Ground-state bootstrap of three capacitively coupled Josephson junctions

Superconducting islands 1, 2 and 3 and the ground, 0, are joined by the junctions 1–3, 2–3 and 3–0 (area 2). A junction of the default area, 1, has capacitance C and Josephson energy 10, in units of e²/2C. A further capacitance 0.5C joins each of 1–0, 2–0 and 3–0. H = 4nᵀc⁻¹n + V, where c is the capacitance matrix in units of C, nⱼ = −i ∂/∂φⱼ counts Cooper pairs, with no cut-off, and
  V = −20 cos φ₃ − 10 cos(φ₁ − φ₃) − 10 cos(φ₂ − φ₃).
Bound the ground energy E₀ on both sides.

Bounds, including derived ones, are rounded outwards (lower ones down, upper ones up). Gaps and growth factors come from the printed numbers.

Here c = [1.5, 0, −1; 0, 1.5, −1; −1, −1, 4.5], so the charging energy is (184n₁² + 64n₁n₂ + 96n₁n₃ + 184n₂² + 96n₂n₃ + 72n₃²)/57. The ground state is invariant under (φ₁, φ₂, φ₃) → (−φ₁, −φ₂, −φ₃) and (φ₁, φ₂) → (φ₂, φ₁). For an angle θ, write i[H, θ] = 2κm with [θ, m] = i, and V′ = i[m, V]. The stationarity of m sin tθ is the recursion 2κt⟨m cos tθ m⟩ = ⟨V′ sin tθ⟩ − ½κt³⟨cos tθ⟩. For instance, at t = 1:
  θ = φ₁ − φ₃: κ = 160/57, m = 0.85n₁ − 0.1n₂ − 0.15n₃, V′ = −3 sin φ₃ + 10 sin(φ₁ − φ₃) + 0.5 sin(φ₂ − φ₃)
    ⟨m cos θ m⟩ = (1140 + 342⟨cos φ₁⟩ − 320⟨cos(φ₁ − φ₃)⟩ + 57⟨cos(φ₁ − φ₂)⟩ − 342⟨cos(φ₁ − 2φ₃)⟩ − 1140⟨cos(2φ₁ − 2φ₃)⟩ − 57⟨cos(φ₁ + φ₂ − 2φ₃)⟩)/1280
  θ = φ₃: κ = 24/19, m = (2n₁ + 2n₂ + 3n₃)/3, V′ = (60 sin φ₃ − 10 sin(φ₁ − φ₃) − 10 sin(φ₂ − φ₃))/3
    ⟨m cos θ m⟩ = (570 + 95⟨cos φ₁⟩ + 95⟨cos φ₂⟩ − 36⟨cos φ₃⟩ − 570⟨cos 2φ₃⟩ − 95⟨cos(φ₁ − 2φ₃)⟩ − 95⟨cos(φ₂ − 2φ₃)⟩)/144

For a real periodic F, H is the local energy ε = (H exp F)/exp F plus a positive form in the operators ∂ⱼ − ∂ⱼF. Take
  F = 2.3 cos φ₃ + 1.1 cos(φ₁ − φ₃) + 1.1 cos(φ₂ − φ₃)
  ∂₁F = −1.1 sin(φ₁ − φ₃)
  ∂₂F = −1.1 sin(φ₂ − φ₃)
  ∂₃F = −2.3 sin φ₃ + 1.1 sin(φ₁ − φ₃) + 1.1 sin(φ₂ − φ₃)
  ε = (−9601 − 1518 cos φ₁ − 1518 cos φ₂ − 24360 cos φ₃ − 9850 cos(φ₁ − φ₃) − 242 cos(φ₁ − φ₂) − 9850 cos(φ₂ − φ₃) + 4761 cos 2φ₃ + 1518 cos(φ₁ − 2φ₃) + 1518 cos(φ₂ − 2φ₃) + 2420 cos(2φ₁ − 2φ₃) + 242 cos(φ₁ + φ₂ − 2φ₃) + 2420 cos(2φ₂ − 2φ₃))/1425
A sum of squares proves ε ≥ −31.4, so E₀ ≥ −31.4.

At level L, an operator O combines products of up to L of V's exponentials, and of up to L − 1 with one nⱼ. Every state has ⟨O†O⟩ ≥ 0, and the ground state is stationary and has ⟨O†[H, O]⟩ ≥ 0 too. The least and greatest ⟨H⟩ that they allow bound E₀, by exactly checked semidefinite duals. The gap is from the lower bound to the best trial energy, relative to the zero-point energy, E₀ − min V ≈ 10.5.

L | operators | lower, from ⟨O†O⟩ alone | lower | upper | gap | seconds
1 | 10 | −30.28 | −30.16 | none | 0.064 | 0.1
2 | 46 | −29.534 | −29.503 | −27.81 | 0.0011 | 0.7
3 | 138 | −29.4993 | −29.49197 | −29.401 | 3.1×10⁻⁵ | 23

Trial states give E₀ ≤ −27.71 (a product state) and E₀ ≤ −29.49164 (all |nⱼ| ≤ 9). With constraints left out at level 2:

restriction | lower | distance from the best trial energy grows by
no exponential multiplies an nⱼ | −29.63 | ×12
⟨O†[H, O]⟩ ≥ 0 only at level 1, stationarity kept | −29.533 | ×3.6
no product of two exponentials | −29.557 | ×5.8
no new operator uses φ₁ − φ₃ or φ₂ − φ₃ | −30.02 | ×47
no new operator uses φ₃ | −29.64 | ×13

The constraints bound other means too. The last two columns are uncertified.

mean of | certified at level 2, with ⟨H⟩ ≤ the trial energy | an optimum of ⟨O†O⟩ ≥ 0 at level 1 | product state
cos(φ₁ − φ₃) | [0.8120, 0.8147] | 0.81 | 0.74
cos φ₃ | [0.91152, 0.91226] | 0.91 | 0.93
n₁² | [0.6066, 0.6164] | 0.50 | 0.53
n₁n₂ | [−0.0074, −0.0004] | −0.0028 | 0 within 10⁻⁴
n₃² | [2.192, 2.208] | 1.91 | 1.82

O = −sin φ₃ − 0.4 sin(φ₁ − φ₃) − 0.4 sin(φ₂ − φ₃) has zero mean, ⟨O[H, O]⟩ ≤ 1.248 and ⟨O²⟩ ≥ 0.207, so E₁ − E₀ ≤ 6.029 (diagonalization gives 5.687). The harmonic approximation min V + ½Σω, with min V ≈ −40 and ω ≈ 6.11, 7.30, 8.49, gives −29.05, which is provably too high.